Density-matrix bounds for BePH as the P–H bond stretches, (6e, 7o)

The model geometry is Cs, with these bond lengths in Å: Be–P 1.90; P–H 1.46. Angle: H–P–Be 77°. From there P–H is set to r = 1.2, 1.46, 1.8, 2.1, 2.5, 2.9 and 3.6 Å, the pieces moving rigidly. At each point H is the Coulomb Hamiltonian of 6 electrons in the 7 natural orbitals of a ¹A′ CASSCF/cc-pVDZ solution, with 7 inner orbitals (6 a′, 1 a″) kept full. This finite model is defined by its integrals in double precision, and its lower bounds say nothing about the continuum.

Orbitals at 1.46 Å (Cs labels; main atomic weights):
1 (a′): σ(P–H); P 3p 52%, H 1s 40%
2 (a″): π(Be–P); P 3p 82%, Be 2p 18%
3 (a′): σ(Be–P); P 3p 54%, Be 2s 29%
4 (a′): σ*(Be–P); Be 2s 49%, P 3p 37%
5 (a″): π*(Be–P); Be 2p 74%, P 3p 18%
6 (a′): σ*(P–H); P 3p 45%, H 1s 38%
7 (a′): Be 2p

E(r) is H's lowest singlet eigenvalue, in millihartree (mEh) from −355.846 hartree. The correlation energy will mean its depth below the restricted Hartree–Fock solution of H that is reached from Φ, the closed-shell determinant of these orbitals with most weight in that state. How do the lower bounds hold up along this path, and do MP2 or coupled cluster fall below them?

Energy bounds are rounded outwards (lower ones down, upper ones up), and MP2, CCSD and CCSD(T) energies towards E. The bounds' gaps, and the percentages that follow, come from the printed numbers.

⟨H⟩ is linear in the one- and two-electron density matrices (the moments), so its minimum under conditions that every state obeys is a lower bound, here certified in interval arithmetic. The minimizing moments are called the optimum. With annihilators a, occupations n = a†a and their total N, ⟨B†B⟩ ≥ 0 for any linear combination B of monomials aa (D), a†a† (Q) or a†a (G). For aaa (T1) or a†aa (T2), the three-electron terms cancel in ⟨B†B + BB†⟩ ≥ 0. The moments are spin-invariant, and obey the sum rules ⟨X(N − 6)⟩ = ⟨XS_z⟩ = 0 for X = 1 or a†a.

Full CI gives the trial state Ψ (¹A′), which is numerically exact, so the gaps below are the lower bounds' own slack.
r | natural occupations | weight of Φ | correlation energy | E ≤
1.2 Å | 1.97 1.93 1.91 0.07 0.07 0.02 0.02 | 0.91 | 79.2 | −47.236
1.46 Å | 1.96 1.94 1.91 0.08 0.07 0.03 0.02 | 0.90 | 82.6 | −83.315
1.8 Å | 1.94 1.92 1.91 0.08 0.07 0.06 0.02 | 0.89 | 89.4 | −62.469
2.1 Å | 1.94 1.91 1.86 0.13 0.07 0.07 0.02 | 0.86 | 98.3 | −33.228
2.5 Å | 1.94 1.91 1.73 0.26 0.07 0.07 0.03 | 0.80 | 116 | −1.834
2.9 Å | 1.93 1.91 1.54 0.45 0.08 0.07 0.03 | 0.71 | 140 | 16.661
3.6 Å | 1.93 1.90 1.24 0.74 0.08 0.07 0.03 | 0.57 | 188 | 28.292

Lower bounds, with each gap as a share of the correlation energy:
r | DQ | DQG | DQG+T1 | DQG+T1+T2
1.2 Å | −357 (391%) | −62.93 (20%) | −51.84 (5.8%) | −47.786 (0.69%)
1.46 Å | −391 (373%) | −97.73 (17%) | −87.58 (5.2%) | −83.906 (0.72%)
1.8 Å | −380 (355%) | −75.51 (15%) | −66.92 (5.0%) | −63.126 (0.73%)
2.1 Å | −362 (334%) | −45.52 (13%) | −38.28 (5.1%) | −33.957 (0.74%)
2.5 Å | −346 (297%) | −13.76 (10%) | −7.88 (5.2%) | −2.672 (0.72%)
2.9 Å | −342 (256%) | 4.80 (8.5%) | 9.72 (5.0%) | 15.730 (0.67%)
3.6 Å | −341 (196%) | 15.97 (6.6%) | 20.24 (4.3%) | 27.256 (0.55%)
mean seconds | 0.04 | 0.08 | 0.2 | 1.3

Next is the DQG optimum, uncertified. An eigenvalue is the least value of a condition's mean square over B with coefficients of norm 1 (– if above −10⁻⁵). At 3.6 Å another singlet is so close that the optimum may resemble a mixture of states.
r | DQG gap | largest difference from Ψ's occupations | T1 eigenvalue | T2 eigenvalue | gap closed by T1
1.2 Å | 15.694 | 0.023 | −0.016 | −0.021 | 71%
1.46 Å | 14.415 | 0.031 | −0.015 | −0.022 | 70%
1.8 Å | 13.041 | 0.038 | −0.017 | −0.024 | 66%
2.1 Å | 12.292 | 0.041 | −0.017 | −0.025 | 59%
2.5 Å | 11.926 | 0.049 | −0.020 | −0.027 | 49%
2.9 Å | 11.861 | 0.067 | −0.019 | −0.027 | 41%
3.6 Å | 12.322 | 0.20 | −0.020 | −0.028 | 35%

At 1.2 Å, where the DQG gap is largest in mEh, Ψ has the leading weights |2220000⟩ 0.911, |2111100⟩ 0.021, |2202000⟩ 0.018 (digits are occupations of that point's natural orbitals, in order). The DQG optimum violates T1, for example on orbitals 1 [σ(P–H)], 2 [π(Be–P)] and 7 [partly outer]. For B = a₇↑a₂↑a₁↑ (braces are anticommutators), {B†, B} = n₁↑n₂↑n₇↑ + (1−n₁↑)(1−n₂↑)(1−n₇↑) = 1 − n₁↑ − n₂↑ − n₇↑ + n₁↑n₂↑ + n₁↑n₇↑ + n₂↑n₇↑ has the mean 0.002 in Ψ, but −0.005 in that optimum. Alone, this inequality gives E ≥ −62.22, closing 4.5% of the gap.

That optimum also violates T2, for example on orbitals 1 [σ(P–H)], 5 [π*(Be–P)] and 7 [partly outer]. Take B₁ = a†₇↓a₅↓a₁↑ and B₂ = a†₅↑a₇↑a₁↑.
rounded mean of | Ψ | DQG
{B₁†, B₁} = n₁↑n₅↓(1−n₇↓) + (1−n₁↑)(1−n₅↓)n₇↓ = n₇↓ + n₁↑n₅↓ − n₁↑n₇↓ − n₅↓n₇↓ | 0.0342 | 0.0379
{B₂†, B₂} = n₁↑(1−n₅↑)n₇↑ + (1−n₁↑)n₅↑(1−n₇↑) | 0.0050 | −0.0004
{B₁†, B₂} = [n₁↑ + (1−n₁↑)]a†₅↑a†₅↓a₇↓a₇↑ = a†₅↑a†₅↓a₇↓a₇↑ | 0.0064 | 0.0111
The last column's −0.0004 for B₂ is already impossible, and the cross term makes it worse. For B = B₁ − 3B₂, ⟨B†B + BB†⟩ = 0.0379 − 9×0.0004 − 6×0.0111 = −0.0323, against 0.0408 in Ψ. Alone, this 2×2 block gives E ≥ −62.73, closing 1.3% of the gap.

At 1.46 Å, Ψ has the leading weights |2220000⟩ 0.905, |2111100⟩ 0.022, |2202000⟩ 0.018. The DQG optimum violates T2, for example on orbitals 1 [σ(P–H)], 5 [π*(Be–P)] and 6 [σ*(P–H)]. Take B₁ = a†₅↓a₆↑a₁↓ and B₂ = a†₅↑a₆↑a₁↑.
rounded mean of | Ψ | DQG
{B₁†, B₁} = n₁↓(1−n₅↓)n₆↑ + (1−n₁↓)n₅↓(1−n₆↑) = n₅↓ − n₁↓n₅↓ + n₁↓n₆↑ − n₅↓n₆↑ | 0.006 | 0.001
{B₂†, B₂} = n₁↑(1−n₅↑)n₆↑ + (1−n₁↑)n₅↑(1−n₆↑) | 0.004 | −0.001
{B₁†, B₂} = −[n₆↑ + (1−n₆↑)]a†₁↓a†₅↑a₅↓a₁↑ = −a†₁↓a†₅↑a₅↓a₁↑ | −0.001 | −0.005
The last column's −0.001 for B₂ is already impossible, and the cross term makes it worse. For B = B₁ + B₂, ⟨B†B + BB†⟩ = 0.001 − 0.001 − 2×0.005 = −0.010, against 0.008 in Ψ. Alone, this 2×2 block gives E ≥ −97.49, closing 1.7% of the gap.

That optimum also violates T1, for example on orbitals 1 [σ(P–H)], 2 [π(Be–P)] and 6 [σ*(P–H)]. For B = a₆↑a₂↑a₁↑, {B†, B} = n₁↑n₂↑n₆↑ + (1−n₁↑)(1−n₂↑)(1−n₆↑) = 1 − n₁↑ − n₂↑ − n₆↑ + n₁↑n₂↑ + n₁↑n₆↑ + n₂↑n₆↑ has the mean 0.003 in Ψ, but −0.003 in that optimum. Alone, this inequality gives E ≥ −97.63, closing 0.7% of the gap.

At 3.6 Å, Ψ has the leading weights |2220000⟩ 0.570, |2202000⟩ 0.338, |1120110⟩ 0.015. The DQG optimum violates T1, for example on orbitals 1 [π(Be–P)], 3 [σ(P–H)] and 4 [σ*(P–H)]. For B = a₄↑a₃↑a₁↑, {B†, B} = n₁↑n₃↑n₄↑ + (1−n₁↑)(1−n₃↑)(1−n₄↑) = 1 − n₁↑ − n₃↑ − n₄↑ + n₁↑n₃↑ + n₁↑n₄↑ + n₃↑n₄↑ has the mean 0.002 in Ψ, but −0.016 in that optimum. Alone, this inequality, the better of two tried, gives E ≥ 17.24, closing 10% of the gap.

MP2, CCSD (iterated from the CISD amplitudes) and CCSD(T) are floating-point values for the same H, on the restricted Hartree–Fock solution that Φ relaxes to. A value below a lower bound is marked with the first rung that shows it. A ? means that the printed bounds do not decide. Unmarked values lie above E.
r | HOMO–LUMO gap (hartree) | MP2 | CCSD | CCSD(T)
1.2 Å | 0.38 | −32.6 | −45.77 | −46.68
1.46 Å | 0.36 | −67.3 | −81.61 | −82.71
1.8 Å | 0.36 | −42.4 | −60.2 | −61.76
2.1 Å | 0.36 | −6.9 | −30.1 | −32.44
2.5 Å | 0.34 | 36.9 | 3.1 | −1.13
2.9 Å | 0.30 | 70.6 | 23.9 | 16.42 ?
3.6 Å | 0.20 | 101.0 | 38.1 | 23.4 < DQG+T1+T2
CCSD(T) is below this H's exact energy at 3.6 Å, by at least 27.256 − 23.4 = 3.856 mEh (2.1% of the correlation energy).

One point's lower bound and another's upper bound enclose E(3.6 Å) − E(1.46 Å), which the trial energies put at 111.607.
conditions | at least | at most | width over that
DQG | 15.97 − (−83.315) = 99.285 | 28.292 − (−97.73) = 126.022 | 24%
DQG+T1 | 20.24 − (−83.315) = 103.555 | 28.292 − (−87.58) = 115.872 | 11%
DQG+T1+T2 | 27.256 − (−83.315) = 110.571 | 28.292 − (−83.906) = 112.198 | 1.5%
DQG proves that 1.46 Å is the lowest of these points in this orbital space, whereas DQ cannot rule out 1.2 Å, 1.8 Å, 2.1 Å, 2.5 Å, 2.9 Å or 3.6 Å.